Choosing moments to bound the energy of a C₉H₉ anion with one square in the Pariser–Parr–Pople model

The neutral parent is C₉H₉, with the SMILES [CH2]C(C=C)=CC1=CC=C1. Its nine carbons, numbered in that order, have one π orbital each, and the nine bonds are 1–2–3–4, 5–6–7–8–9, 2–5 and 6–9. The Hamiltonian is H = −t Σ hᵢⱼ + U Σ nᵢ↑nᵢ↓ + Σ Vᵢⱼ(nᵢ − 1)(nⱼ − 1), where hᵢⱼ = Σσ (c†ᵢσ cⱼσ + h.c.) hops along a bond. Here t = 2.4 eV and U = 11.26 eV. The geometry is idealized as flat, with bonds of 1.4 Å, regular rings, radial bonds from the rings and 120° angles in the chains; 5–2–3–4, 3–2–5–6 and 2–5–6–9 are trans. The last sum has each pair of atoms once. At r Å apart, Vᵢⱼ is Ohno's form U/√(1 + (Ur/14.4)²) rounded to 0.01 eV, which at the shortest distances gives 7.59 eV at 1.40 Å, 6.11 eV at 1.98 Å and 5.25 eV at 2.425 Å.

E₀ is the lowest energy of this finite lattice model with 10 π electrons. Which of 11 families of constraints raise a lower bound on it most cheaply?

Bounds are rounded outwards (lower ones down, upper ones up), and in the table of candidates, shares between 1.5% and 2% are rounded down. Unless stated otherwise, gaps and percentages come from the printed numbers.

The Hückel levels are ±5.338, ±4.266, ±2.028, ±1.016 and 0 eV, so 10 free electrons close a shell below a gap of 1.016 eV, at a total of −25.30 eV. With the interaction, the best determinant found, which breaks spin symmetry with |n↑ − n↓| up to 0.61, gives E₀ ≤ −7.366 eV, and a Lanczos vector of spin 0 over 15,876 determinants gives E₀ ≤ −8.416 eV. Their difference, 1.050 eV, serves as the correlation energy.

A ground state makes the matrix ⟨A†B⟩ positive semidefinite for A, B in any list of operators, and has ⟨A†(Σnᵢ − 10)⟩ = 0, so the least ⟨H⟩ under these conditions is a lower bound. The first list has 1, cᵢσ, nᵢ, nᵢ↑nᵢ↓, cᵢ↑cᵢ↓, the spins Sᵢ and their adjoints. Averaging over spin rotations leaves 270 unknown moments, and the bound is −15.059 eV. No state has the optimal moments found. They make atom 5 empty, single and double with probabilities p₀ = 0.000, p₁ = 0.997 and p₂ = 0.003, for which Cauchy–Schwarz limits √(⟨h₂₅⟩² + ⟨h₅₆⟩²) to √(8p₁)(√p₀ + √p₂) = 0.15, yet they have √(0.953² + 1.454²) = 1.74.

At atom 2 the equations of motion are
  [c₂↑, H] = −2.4c₁↑ − 2.4c₃↑ − 2.4c₅↑ + 11.26n₂↓c₂↑ + φc₂↑,
  [n₂↓c₂↑, H] = 11.26n₂↓c₂↑ + φn₂↓c₂↑ − 2.4(n₂↓c₁↑ − S⁻₂c₁↓ + c†₁↓c₂↑c₂↓) − 2.4(n₂↓c₃↑ − S⁻₂c₃↓ + c†₃↓c₂↑c₂↓) − 2.4(n₂↓c₅↑ − S⁻₂c₅↓ + c†₅↓c₂↑c₂↓),
where φ = 7.59(n₁ − 1) + 7.59(n₃ − 1) + 7.59(n₅ − 1) + 5.25(n₄ − 1) + … is the potential of the other atoms.
They suggest some of these 11 candidates, each taken together with adjoints, spin-rotated images and i ↔ j:
- Hubbard operators: nᵢ↓cᵢ↑ on the 9 atoms
- hops: Σσ c†ᵢσ cⱼσ on the 9 bonds
- singlet pairs: cᵢ↑cⱼ↓ − cᵢ↓cⱼ↑ on the 9 bonds
- spin-dressed electrons: Sᶻᵢcⱼ↑ + S⁻ᵢcⱼ↓ on the 9 bonds
- pair-dressed holes: c†ⱼ↓cᵢ↑cᵢ↓ on the 9 bonds
- spin-3/2 operators: S⁺ᵢcⱼ↓ on the 9 bonds
- spin twists: Sᵢ×Sⱼ on the 9 bonds
- distant spin dressings: Sᶻᵢcₖ↑ + S⁻ᵢcₖ↓ on the 9 pairs i, k two bonds apart
- distant charge dressings: nᵢcₖ↑ on the 9 pairs i, k two bonds apart
- two-site density matrices: ρ ⪰ 0 on the 9 bonds
- three-site density matrices: ρ ⪰ 0 on the 11 connected triples

Each round tries every candidate left. The table gives the share of the remaining gap that it closes, and in brackets the moments that it adds. Of those that close at least 2% and a third of the round's largest share, the best per added moment is kept. A row ends when its family is kept. We stop after six rounds. Figures for sets whose bounds aren't printed use unrounded values.

candidate | round 1 | round 2 | round 3 | round 4 | round 5 | round 6
Hubbard operators | 37% (108) | 32% (81)
hops | 31% (216) | 22% (198) | 20% (198)
singlet pairs | 16% (117) | 4% (99) | 0% (99) | <0.1% (99) | 6% (88) | 1% (66)
spin-dressed electrons | 0% (286) | 20% (259) | 12% (385) | 31% (385)
pair-dressed holes | 24% (266) | 13% (248) | 1.5% (374) | 5% (363) | 17% (559) | 11% (460)
spin-3/2 operators | 0% (195) | 0.3% (177) | 0% (177) | 1% (177) | 5% (96) | <0.1% (96)
spin twists | 0% (36) | 1% (36) | 0% (36) | 7% (36) | 1.5% (36) | 0% (25)
distant spin dressings | 0% (285) | 1% (285) | 9% (372) | 16% (372) | 14% (571) | 10% (549)
distant charge dressings | 3% (281) | 3% (281) | 23% (368) | 22% (331) | 22% (589) | 17% (523)
two-site density matrices | 30% (27)
three-site density matrices | 51% (802) | 30% (775) | 28% (748) | 39% (682) | 40% (561)

round | added | moments | largest block | seconds for the kept set | E₀ ≥ | gap/correlation energy
1 | two-site density matrices | 297 | 18 | 0.3 | −13.071 | 443%
2 | Hubbard operators | 378 | 18 | 0.4 | −11.592 | 302%
3 | hops | 576 | 36 | 0.7 | −10.949 | 241%
4 | spin-dressed electrons | 961 | 36 | 1.5 | −10.167 | 167%
5 | three-site density matrices | 1522 | 36 | 4.7 | −9.465 | 100%
6 | distant charge dressings | 2045 | 54 | 6.8 | −9.287 | 83%

The spin-dressed electrons work together with the two-site density matrices: they raise the bound by under 0.001 eV in round 1, but by 0.943 eV in round 2. Once the two-site density matrices are in, the gain from singlet pairs falls from 1.065 eV to 0.171 eV. Leaving one family out of the final set multiplies its gap by 1.00 (two-site density matrices), 1.30 (Hubbard operators), 1.94 (hops), 1.49 (spin-dressed electrons), 1.57 (three-site density matrices) and 1.20 (distant charge dressings).

Here are some uncertified moments of the optima found, beside the trial state's. Spin correlations are left out where the energy needn't fix them yet.

moment | round 1 | round 2 | round 6 | trial state
⟨n₁⟩ | 1.182 | 1.210 | 1.168 | 1.086
⟨n₂⟩ | 1.077 | 1.070 | 1.061 | 0.991
⟨n₃⟩ | 1.003 | 0.993 | 0.999 | 0.959
⟨n₄⟩ | 1.124 | 1.165 | 1.162 | 1.095
⟨n₅⟩ | 1.081 | 1.121 | 1.107 | 1.209
⟨n₁↑n₁↓⟩ | 0.204 | 0.246 | 0.233 | 0.200
⟨n₂↑n₂↓⟩ | 0.174 | 0.272 | 0.248 | 0.202
⟨n₃↑n₃↓⟩ | 0.139 | 0.200 | 0.194 | 0.164
⟨n₄↑n₄↓⟩ | 0.191 | 0.251 | 0.251 | 0.213
⟨n₅↑n₅↓⟩ | 0.123 | 0.257 | 0.249 | 0.317
⟨h₁₂⟩ | 1.280 | 1.326 | 1.290 | 1.517
⟨h₂₃⟩ | 1.069 | 0.939 | 0.888 | 0.717
⟨h₂₅⟩ | 1.018 | 0.978 | 0.970 | 0.853
⟨h₃₄⟩ | 1.580 | 1.616 | 1.606 | 1.728
⟨h₅₆⟩ | 1.378 | 1.376 | 1.324 | 1.442
⟨S₁·S₂⟩ | – | – | −0.238 | −0.337
⟨S₂·S₃⟩ | – | – | −0.108 | −0.075
⟨S₂·S₅⟩ | – | – | −0.136 | −0.094
⟨S₃·S₄⟩ | – | – | −0.367 | −0.430

The mean occupations per one-electron orbital, each rounded on its own, are:

level | round 1 | round 2 | round 6 | trial state
−5.338 | 1.998 | 1.998 | 1.985 | 1.980
−4.266 | 1.985 | 1.995 | 1.978 | 1.963
−2.028 | 1.996 | 1.954 | 1.927 | 1.917
−1.016 | 1.980 | 1.950 | 1.906 | 1.822
0.000 | 1.597 | 1.382 | 1.438 | 1.964
1.016 | 0.373 | 0.607 | 0.573 | 0.181
2.028 | 0.057 | 0.100 | 0.118 | 0.100
4.266 | 0.012 | 0.008 | 0.043 | 0.042
5.338 | 0.004 | 0.006 | 0.033 | 0.031

With the multipliers checked in interval arithmetic, the families kept give −9.287 ≤ E₀ ≤ −8.416 eV. For the plain Hubbard model on the same graph, in units of t, here is the bracket with the first list and Hubbard operators, and the share of it that one more family closes.

model | Hubbard, U = 1t | Hubbard, U = 2t | Hubbard, U = 4t
E₀ ≤ | −7.851 | −5.518 | −1.928
E₀ ≥ | −8.101 | −6.232 | −3.095
hops | 0% | 0% | 0%
singlet pairs | 0% | 0% | 0%
spin-dressed electrons | 67% | 53% | 53%
pair-dressed holes | 10% | 6% | 5%
spin-3/2 operators | 0% | 0% | 0%
spin twists | 0% | 0% | 0%
distant spin dressings | 59% | 46% | 44%
distant charge dressings | 22% | 16% | 13%
two-site density matrices | 5% | 5% | 10%
three-site density matrices | 44% | 46% | 56%